3-state Potts model on the breathing kagome lattice, with J₁, J₂, J₃, J₄ and J₄′

The infinite breathing kagome lattice has sites (0,0), (2,0), (0,2), repeated with periods (5,0) and (0,5), with metric R² = x² + xy + y². Each site has one of 3 colours s, and H = Σ J δ(sᵢ, sⱼ), counting each pair once, with couplings labelled by symmetry class.

class | R² | example | pairs per site
1 | 4 | (0,0) to (2,0) | 1
2 | 9 | (−3,0) to (0,0) | 1
3 | 19 | (−3,0) to (0,2) | 2
4 | 25 | (0,0) to (5,0) | 2
4′ | 25 | (0,2) to (5,2) | 1

Bound the ground-state energy per site, E₀, for (J₁, J₂, J₃, J₄, J₄′) = (−8, 1, −1, −1, 1), (3, 1, −1, −2, 1), (12, 2, 1, 2, −1) and (3, 1, 1, 1, −1).

With spatial averages P = ⟨δ(sᵢ, sⱼ)⟩, the energy per site is E = J₁P₁ + J₂P₂ + 2J₃P₃ + 2J₄P₄ + J₄′P₄′. An inequality that holds in every state of a small cluster can be averaged over all the cluster's symmetry images. That makes it a linear constraint on these moments in any configuration, periodic or not. Below, a, b, c, … are the values on a cluster's sites, in order, and brackets give the classes of their pairs. Each step adds a constraint that the last optimum violates, and minimizes E again. The steps were picked from a wider search, with the final certificate known.

For (−8, 1, −1, −1, 1), E = −8P₁ + P₂ − 2P₃ − 2P₄ + P₄′. Term by term, E ≥ −12 at the moments (P₁, P₂, P₃, P₄, P₄′) = (1, 0, 1, 1, 0).
On the triangle a (0,0), b (−5,2), c (0,2) [ac in class 1; ab in 3; bc in 4′], weights −1, 1, 1 give ⟨Σ N²⟩ = 3 − 2P₁ − 2P₃ + 2P₄′ ≥ 1, or L₁ = 1 − P₁ − P₃ + P₄′ ≥ 0. Here N is the total weight of the sites of one colour, and 3 integers with a given sum have the least Σ N² when as equal as possible. It was −1 at the last optimum; now linear programming gives E ≥ −11 at (1, 0, 1, 1, 1).
On the triangle a (2,0), b (5,0), c (0,5) [ab in 2; ac in 3; bc in 4′], weights 1, 1, −1 give ⟨Σ N²⟩ = 3 + 2P₂ − 2P₃ − 2P₄′ ≥ 1, or L₂ = 1 + P₂ − P₃ − P₄′ ≥ 0. It was −1; now E ≥ −21/2 at (1, 0, 1/2, 1, 1/2).
On (0,0), (5,0), (0,2) [ac in 1; bc in 3; ab in 4], weights −1, 1, 1 give ⟨Σ N²⟩ = 3 − 2P₁ + 2P₃ − 2P₄ ≥ 1, or L₃ = 1 − P₁ + P₃ − P₄ ≥ 0. It was −1/2; now E ≥ −10 at (1, 1, 1, 1, 1).
The certificate is E + 10 = 2L₁ + L₂ + L₃ + 5(1 − P₁) + (1 − P₄), in which no term is negative. From above, a search of periodic cells suggests colour 1 everywhere. Per cell 3 of 3, 3 of 3, 6 of 6, 6 of 6 and 3 of 3 pairs are alike, which matches the optimum, so E₀ = −10.
Relative to the ordering energy (a uniformly random configuration’s energy minus this one’s), −10/3 + 10 = 20/3, the gap went 30%, 15%, 7.5%, 0, and dropping one constraint reopens it to 30% (L₁), 15% (L₂) or 7.5% (L₃). For general couplings the multipliers are J₂ + J₄′ on L₁, J₂ on L₂, 2J₂ + 2J₃ + J₄′ on L₃, −J₁ − 3J₂ − 2J₃ − 2J₄′ on (1 − P₁) and −2J₂ − 2J₃ − 2J₄ − J₄′ on (1 − P₄). Varying J₃ alone, the proof holds for −3/2 ≤ J₃ ≤ −1/2.

For (3, 1, −1, −2, 1), E = 3P₁ + P₂ − 2P₃ − 4P₄ + P₄′. With L₁ to L₃, E ≥ −6 at (0, 0, 1, 1, 0).
On the sites of L₃, weights 1, −1, 1 give ⟨Σ N²⟩ = 3 + 2P₁ − 2P₃ − 2P₄ ≥ 1, or L₄ = 1 + P₁ − P₃ − P₄ ≥ 0. It was −1; now E ≥ −4 at (0, 0, 0, 1, 0).
On (0,0), (5,0), (0,5) [ab, ac in 4; bc in 4′], weights −1, 1, 1 give ⟨Σ N²⟩ = 3 − 4P₄ + 2P₄′ ≥ 1, or L₅ = 1 − 2P₄ + P₄′ ≥ 0. It was −1; now E ≥ −3 at (0, 0, 1/2, 1/2, 0).
The certificate is E + 3 = 2L₄ + L₅ + P₁ + P₂. Take colour 1 where x − y ≡ 2 mod 5; colour 2 for 3; otherwise colour 3 (3-site cell). Per cell 0 of 3, 0 of 3, 0 of 6, 6 of 6 and 3 of 3 pairs are alike, and the moments are (0, 0, 0, 1, 1), so E₀ = −3.
Relative to the ordering energy, −1/3 + 3 = 8/3, the gap went 113%, 38%, 0, and dropping one constraint reopens it to 38% (L₄) or 38% (L₅).

For (12, 2, 1, 2, −1), E = 12P₁ + 2P₂ + 2P₃ + 4P₄ − P₄′. With L₁ to L₅, E ≥ −1 at (0, 0, 0, 0, 1).
On a (−3,0), b (0,0), c (2,0), d (0,2) [bc, bd, cd in 1; ab in 2; ad in 3; ac in 4], unit weights give ⟨Σ N²⟩ = 4 + 6P₁ + 2P₂ + 2P₃ + 2P₄ ≥ 4+1+1, or L₆ = −1 + 3P₁ + P₂ + P₃ + P₄ ≥ 0. It was −1; now E ≥ 1 at (0, 1/2, 1/2, 0, 1).
On the sites of L₁, weights 1, −1, 1 give ⟨Σ N²⟩ = 3 + 2P₁ − 2P₃ − 2P₄′ ≥ 1, or L₇ = 1 + P₁ − P₃ − P₄′ ≥ 0. It was −1/2, but (0, 1, 0, 0, 1) still reaches 1.
On the sites of L₂, weights 1, −1, 1 give ⟨Σ N²⟩ = 3 − 2P₂ + 2P₃ − 2P₄′ ≥ 1, or L₈ = 1 − P₂ + P₃ − P₄′ ≥ 0. It was −1; now E ≥ 4/3 at (0, 2/3, 1/3, 0, 2/3).
On (0,−5), (−5,0), (2,0) [ab in 4′; ac in a further class 5, with R² = 39; bc in a further class 6′, with R² = 49], weights 1, −1, 1 give ⟨Σ N²⟩ = 3 − 2P₄′ + 2P₅ − 2P₆′ ≥ 1, or 1 − P₄′ + P₅ − P₆′ ≥ 0. On a (0,0), b (2,0), c (0,2), d (5,2) [ab, ac, bc in 1; bd in 3; cd in 4′; ad in 5], weights 1, 1, 1, −1 give ⟨Σ N²⟩ = 4 + 6P₁ − 2P₃ − 2P₄′ − 2P₅ ≥ 1+1, or 1 + 3P₁ − P₃ − P₄′ − P₅ ≥ 0. On a (−5,0), b (0,0), c (2,0), d (0,2) [bc, bd, cd in 1; ab in 4; ad in 5; ac in 6′], unit weights give ⟨Σ N²⟩ = 4 + 6P₁ + 2P₄ + 2P₅ + 2P₆′ ≥ 4+1+1, or −1 + 3P₁ + P₄ + P₅ + P₆′ ≥ 0. Adding these three with weights 1, 2 and 1 cancels P₅ and P₆′ and leaves L₉ = 2 + 9P₁ − 2P₃ + P₄ − 3P₄′ ≥ 0. It was −2/3; now E ≥ 3/2 at (0, 3/4, 1/4, 0, 1/2).
The certificate is E − 3/2 = (9/4)L₆ + (1/4)L₈ + (1/4)L₉ + 3P₁ + (3/2)P₄. Take colour 1 at (0,−3), (−3,0), (0,0), (−3,5); colour 2 at (0,2), (5,2), (2,5), (5,5); otherwise colour 3, with periods (10,0), (0,10) (12-site cell). Per cell 0 of 12, 9 of 12, 6 of 24, 0 of 24 and 6 of 12 pairs are alike, which matches the optimum, so E₀ = 3/2.
Relative to the ordering energy, 19/3 − 3/2 = 29/6, the gap went 52%, 10%, 10%, 3.4%, 0, and dropping one constraint reopens it to 45% (L₆), 3.4% (L₈) or 3.4% (L₉). As P₂ = 3/4 + (5/8)L₆ − (3/8)L₈ + (1/8)L₉ − 3P₁ − (3/4)P₄, any configuration within ε of E₀ has 3/4 − (3/2)ε ≤ P₂ ≤ 3/4 + (1/2)ε.

For (3, 1, 1, 1, −1), E = 3P₁ + P₂ + 2P₃ + 2P₄ − P₄′. With L₁ to L₉, E ≥ 0 at (1/3, 0, 0, 0, 1).
On a (0,−3), b (−3,0), c (2,0), d (0,2) [cd in 1; ab in 2; ac, bd in 3; ad, bc in 4], unit weights give ⟨Σ N²⟩ = 4 + 2P₁ + 2P₂ + 4P₃ + 4P₄ ≥ 4+1+1, or L₁₀ = −1 + P₁ + P₂ + 2P₃ + 2P₄ ≥ 0. It was −2/3; now E ≥ 1/3 at (1/6, 1/6, 1/6, 1/6, 1).
On a (0,−3), b (−3,0), c (0,0), d (2,0), e (0,2) [cd, ce, de in 1; ab, ac, bc in 2; ad, be in 3; ae, bd in 4], unit weights give ⟨Σ N²⟩ = 5 + 6P₁ + 6P₂ + 4P₃ + 4P₄ ≥ 4+4+1, or L₁₁ = −2 + 3P₁ + 3P₂ + 2P₃ + 2P₄ ≥ 0. It was −1/3; now E ≥ 3/8 at (1/8, 3/8, 1/4, 0, 7/8).
On a (0,−3), b (−3,0), c (0,0), d (2,0), e (0,2), with [ab] for δ(a, b), add these lines, whose means follow the arrows:
  2([cd] + [ce] + [de]) → 6P₁
  [ab] + [ac] + [bc] → 3P₂
  2([ad] + [be]) → 4P₃
  2([ae] + [bd]) → 4P₄
Over 3⁵ states the least sum is 3, so L₁₂ = −3 + 6P₁ + 3P₂ + 4P₃ + 4P₄ ≥ 0. It was −1/8; now E ≥ 5/12 at (1/6, 1/3, 1/4, 0, 11/12).
On a (0,−5), b (2,−5), c (−5,0), d (−3,0), e (0,0), f (2,0), g (−5,2), k (0,2), add:
  [ab] + [cd] + [cg] + [dg] + [ef] + [ek] + [fk] → 7P₁
  [de] → P₂
  [ce] + [df] → 2P₄
  −([ac] + [bf] + [gk]) → −3P₄′
Over 3⁸ states the least sum is −1, so L₁₃ = 1 + 7P₁ + P₂ + 2P₄ − 3P₄′ ≥ 0. It was −1/4; now E ≥ 7/15 at (1/6, 1/3, 1/5, 1/20, 13/15).
On a (0,−3), b (5,−3), c (−3,0), d (0,0), e (2,0), f (5,0), g (0,2), k (−3,5), l (0,5), add:
  6([de] + [dg] + [eg]) → 18P₁
  2([ac] + [bf] + [kl]) → 6P₂
  4([ae] + [bd] + [cg] + [dk] + [el] + [fg]) → 24P₃
  3([ag] + [bg] + [ce] + [df] + [dl] + [ek]) → 18P₄
  −2([ab] + [ck] + [fl]) → −6P₄′
Over 3⁹ states the least sum is 6, so L₁₄ = −1 + 3P₁ + P₂ + 4P₃ + 3P₄ − P₄′ ≥ 0. It was −1/12; now E ≥ 1/2 at (1/6, 1/3, 1/4, 0, 5/6).
The certificate is E − 1/2 = (1/8)L₁₁ + (3/16)L₁₃ + (7/16)L₁₄ + (1/16)P₄. Take colour 1 at (−3,0), (0,2), (5,2), (−3,5); colour 2 at (0,0), (2,0), (2,5), (5,5); otherwise colour 3, with periods (10,0), (0,10) (12-site cell). Per cell 3 of 12, 3 of 12, 6 of 24, 0 of 24 and 12 of 12 pairs are alike, and the moments are (1/4, 1/4, 1/4, 0, 1), so E₀ = 1/2.
Relative to the ordering energy, 7/3 − 1/2 = 11/6, the gap went 27%, 9.1%, 6.8%, 4.5%, 1.8%, 0, and dropping one constraint reopens it to 1.4% (L₁₁), 3.0% (L₁₃) or 1.8% (L₁₄). The simpler choice of colour 1 where x − y ≡ 2 mod 5; colour 2 for 3; otherwise colour 3 (3-site cell) has moments (0, 0, 0, 1, 1), so the certificate's nonzero terms are L₁₄ = 1 and P₄ = 1, and it lies (7/16)·1 + (1/16)·1 = 1/2 above the lower bound.

The searches whose results were kept took 0.5 s.